Three spin-½ fermions in a double well, in one dimension

Three spin-½ fermions (ħ = m = 1) move in the continuum on the whole line, in the potential v(x) = −6/cosh²((x + 1)/0.75) − 5/cosh²((x − 1)/0.75). They have the Rydberg-dressed repulsion w(r) = 2/[1 + r⁶]. E is the lowest doublet, and E′ the lowest quartet.

Bounds, including those on v and orbital energies, are rounded outwards (lower ones down, upper ones up). Gaps come from the printed numbers.

Cutting the line at ±10 with Neumann conditions can only lower E, and v ≥ −0.001 outside. With one, two or three particles out there, their repulsion dropped and the rest bounded as below, the energy is at least −7.671 − 0.001 = −7.672, −4.305 − 2 × 0.001 = −4.307 or −3 × 0.001 = −0.003. So a lower bound for |x| < 10 holds on the whole line, up to −7.672.

Inside the cuts, orbitals 1 to 4 have energies of at least −4.305, −3.477, −1.573, −0.507. Dropping w gives E ≥ −2 × 4.305 − 3.477 = −12.087.

A preliminary trial state gives E ≤ −9.98. Bazley's inequality w ≥ P[P(w + c)⁻¹P]⁻¹P − c holds for any projection P and shift c > 0. If P keeps the orbital products with energy under the cutoff −9.98 + 3c, all others stay at or above −9.98, and a finite matrix gives the bound. Projected singly, the pairs in the orbitals (1,1,2), even or odd under exchange, would trade means for harmonic means:
pair | number | ⟨w⟩ | 1/⟨1/(w + 0.2)⟩ − 0.2
(1,1) even | 1 | 1.628 | 1.005
(1,2) odd | 1.5 | 0.403 − 0.176 ≈ 0.227 | 0.084
(1,2) even | 0.5 | 0.403 + 0.176 ≈ 0.579 | 0.148
First order is about −12.087 + 1.628 + 1.5 × 0.227 + 0.5 × 0.579 ≈ −9.829. The cutoff −9.38 keeps three doublets and gives −10.406. The best trial state's main configurations in the first eight orbitals have these uncertified weights.
orbitals | energy | in that matrix's lowest state | in the best trial state
(1,1,2) | −2 × 4.305 − 3.477 = −12.087 | 0.9788 | 0.9573
(1,1,3) | −2 × 4.305 − 1.573 = −10.183 | 0.0180 | 0.0197
(1,2,3) | −4.305 − 3.477 − 1.573 = −9.355 | left out | 0.0085
(1,1,4) | −2 × 4.305 − 0.507 = −9.117 | left out | 0.0048
(1,2,4) | −4.305 − 3.477 − 0.507 = −8.289 | left out | 0.0031
(2,3,3) | −3.477 − 2 × 1.573 = −6.623 | left out | 0.0019
(2,2,3) | −2 × 3.477 − 1.573 = −8.527 | left out | 0.0006
all others | – | 0.0032 | 0.0041

Rayleigh–Ritz with walls at ±10 gives upper bounds, and gaps are relative to w's effect, 2.10.
c | cutoff | Neumann states | lower | upper | gap | time
0.2 | −9.38 | 3 | −10.41 | −9.89 | 25% | 0.13 s
0.5 | −8.48 | 10 | −10.20 | −9.94 | 12% | 0.11 s
1 | −6.98 | 35 | −10.08 | −9.96 | 5.7% | 0.13 s
2 | −3.98 | 148 | −10.004 | −9.983 | 1.0% | 0.22 s
3 | −0.98 | 580 | −9.9945 | −9.9868 | 0.37% | 0.73 s
At the fixed cutoff −3.98, c = 0.1 gives −10.096, c = 1 gives −10.016, c = 2 gives −10.004 and c = 2.2 gives only the omitted states' −3.98 − 3 × 2.2 = −10.58. Altogether −9.9945 ≤ E ≤ −9.9868.

The same method encloses the other state.
state | bound without w (inside the cuts) | main orbitals and weight | lower | upper | minus E
lowest quartet | −9.355 | (1,2,3), 89% | −7.963 | −7.949 | [2.0238, 2.0455]

Other repulsions give:
w | E | E′ − E
0.2/[1 + r⁶] | [−11.86293, −11.86276] | [2.66716, 2.66769]
0.5/[1 + r⁶] | [−11.53536, −11.53452] | [2.56802, 2.57096]
1/[1 + r⁶] | [−11.0057, −11.0030] | [2.3984, 2.4070]
3/[1 + r⁶] | [−9.052, −9.021] | [1.492, 1.549]